Bose–Hubbard model on the kagome lattice at fixed chemical potential: moment bootstrap

Each site of the infinite kagome lattice (corner-sharing triangles) holds any number of bosons, n = b†b. A site has 4 neighbours.
H = −Σ_⟨ij⟩ (b_i†b_j + h.c.) + 3 Σ n_i(n_i − 1) − 2 Σ n_i.
Bound e, the lowest energy per site over all particle numbers.

Bounds and proved ranges are rounded outwards (lower ends down, upper ends up). Gaps come from the rounded bounds.

For a first lower bound, dropping (b_i − b_j)†(b_i − b_j) ≥ 0 from every bond leaves 3n(n − 1) − 6n on each site. For n = 0, 1, 2, … this convex function starts 0, −6, −6, 0, so e ≥ −6.

Trial states give the upper bounds −4.190 from a mean-field product with ⟨n⟩ = 1.28 and |⟨b⟩| = 1.05; −4.244 from a product of clusters of 3 sites.

The bootstrap works with the moments of a large periodic lattice's ground state, which stays a ground state when averaged over the space group, complex conjugation and the global phase. Let 1 be a neighbour of site 0, and average over the choices. Then
e = −2⟨n⟩ + 3⟨b†²b²⟩ − 4⟨b₀†b₁⟩.
Minimizing this under constraints that the ground state obeys gives a lower bound. For any operators O, the matrix ⟨O†O′⟩ is positive (positivity), and ⟨[H, O]⟩ = 0 (stationarity). As no O can lower the energy, the matrix G(O, O′) = ½⟨O†[H, O′] + O′†[H, O]⟩ is positive too (stability). For example,
G(b, b) = 2⟨n⟩ − 6⟨b†²b²⟩ + 4⟨b₀†b₁⟩
G(b†, b†) = −2 + 10⟨n⟩ + 6⟨b†²b²⟩ − 4⟨b₀†b₁⟩
G(n, n) = 4⟨b₀†b₁⟩
G(b², b²) = −2⟨b†²b²⟩ − 12⟨b†³b³⟩ + 8⟨b₀†²b₀b₁⟩
G(b†b², b†b²) = −4⟨b†²b²⟩ − 16⟨b†³b³⟩ − 6⟨b†⁴b⁴⟩ + 8⟨b₀†²b₀b₁⟩ + 4⟨b₀†³b₀²b₁⟩
G(b†², b†²) = 4 + 80⟨n⟩ + 74⟨b†²b²⟩ + 12⟨b†³b³⟩ − 16⟨b₀†b₁⟩ − 8⟨b₀†²b₀b₁⟩
G(b, b†b²) = −4⟨b†²b²⟩ − 6⟨b†³b³⟩ + 4⟨b₀†²b₀b₁⟩

The first rung is positivity for the operators 1, b₀², b₀³, and b, b† and n on site 0 and its 4 neighbours. Later rungs add stationarity and stability, which grow with the moments in use, and these groups of operators with their adjoints (not counting any that the first rung has):
hops (8 operators): b_i†b_j, n_j on bonds at site 0
far (44 operators): b within three steps
two-step (28 operators): b_i†b_k for two-step paths that contain site 0, other than the hops
cubics (42 operators): b_i, n_i b_i, n_i b_j, b_i†b_j² on the hops' bonds
pairs (17 operators): b_i², b_i b_j there
quartics (25 operators): b_i†²b_i², b_i†²b_i b_j, n_i n_j there
integers: ⟨O†(n₀ − m)(n₀ − m − 1)O′⟩ is positive, for m = 0…3 and O of degree 2 or less
Each dual certificate is checked in interval arithmetic. Its residual is controlled by a priori bounds ⟨b†ᵏbᵏ⟩ ≤ 2.0, 2.0, 1.9, 2.3, … for k = 1, 2, …, which follow from G(bᵏ, bᵏ) ≥ 0.

Each row keeps the earlier constraints. Where there was a choice, the first column shows the gap that each candidate would leave, and the best was taken. Gaps to −4.244 are relative to the size of the best trial state's hopping energy, which is 4.43.
gap if added | added | moments | largest matrix | e ≥ | gap | seconds (other candidates excluded)
– | first rung | 9 | 6 | −6.751 | 57% | 0.04
– | stationarity and stability | 15 | 6 | −6.751 | 57% | 0.03
hops 12%, far 57%, two-step 19%, cubics 14%, pairs 57%, quartics 43%, integers 40% | hops | 58 | 14 | −4.794 | 12% | 0.06
far 12%, two-step 9.6%, cubics 8.4%, pairs 9.3%, quartics 7.4%, integers 12% | quartics | 154 | 39 | −4.574 | 7.4% | 0.1
far 7.4%, two-step 5.3%, cubics 6.9%, pairs 7.4%, integers 7.3% | two-step | 368 | 67 | −4.479 | 5.3% | 0.5
far 5.2%, cubics 4.7%, pairs 5.2%, integers 5.3% | cubics | 509 | 67 | −4.452 | 4.7% | 1
far 3.8%, pairs 4.7%, integers 4.7% | far | 848 | 67 | −4.412 | 3.8% | 3
pairs 3.8%, integers 3.8% | integers | 861 | 67 | −4.412 | 3.8% | 4
– | pairs | 861 | 67 | −4.412 | 3.8% | 4
The last rung has 104 stationarity equations. Its gap is 8.4%* without quartics, 6.9% without stability, 5.1% without cubics, 4.8% without hops, 4.7% without two-step, 4.7% without far, 3.9% without stationarity and still 3.8% without integers or without pairs. An asterisk means that the solver stalled short of the optimum, and the entry is the best that was certified with those constraints or some of them.

Some optimal moments of the first and last rungs follow. They are uncertified, and quantities at an optimum use their unrounded values. Extremizing a moment on the last rung, with the energy held below the best trial state's, proves a range for it. A dash marks a first-rung moment that isn't in e, or a range that wasn't calculated.
moment | first rung | last rung | proved range
⟨n⟩ | 1.50 | 1.30 | 1.19 to 1.40
⟨b†²b²⟩ | 0.75 | 0.90 | 0.69 to 1.07
⟨b₀†b₁⟩ | 1.50 | 1.13 | 0.98 to 1.20
⟨n₀n₁⟩ | – | 1.604 | –
⟨b†³b³⟩ | – | 0.300 | –
At the last optimum, G(b, b†b²)² ≤ G(b, b) G(b†b², b†b²) reads 1.05² ≤ 1.71 × 2.03. The density is strictly between 1 and 2, which excludes a Mott insulator of integer filling. In all, −4.412 ≤ e ≤ −4.244. Fitted to the last rung's moments, the operator A ≈ b₀ + 0.72n₀b₀ − 0.37 Σ_j b_j + 0.035n₀ Σ_j b_j − 0.093 Σ_j n_j b_j has ⟨A†A⟩ = 0.0024 before rounding, against 1.3 for its first term alone, so its square is a nearly tight constraint.

With stationarity, stability, hops, quartics and two-step added, at other chemical potentials:
coefficient of Σ n | e ≥ | trial state's e | ⟨n⟩
1 | −1.38 | −1.19 | 0.50 to 0.90
−1/2 | −2.73 | −2.51 | 0.75 to 1.17
−7/2 | −6.64 | −6.37 | 1.31 to 1.71
−5 | −9.20 | −8.89 | 1.57 to 1.97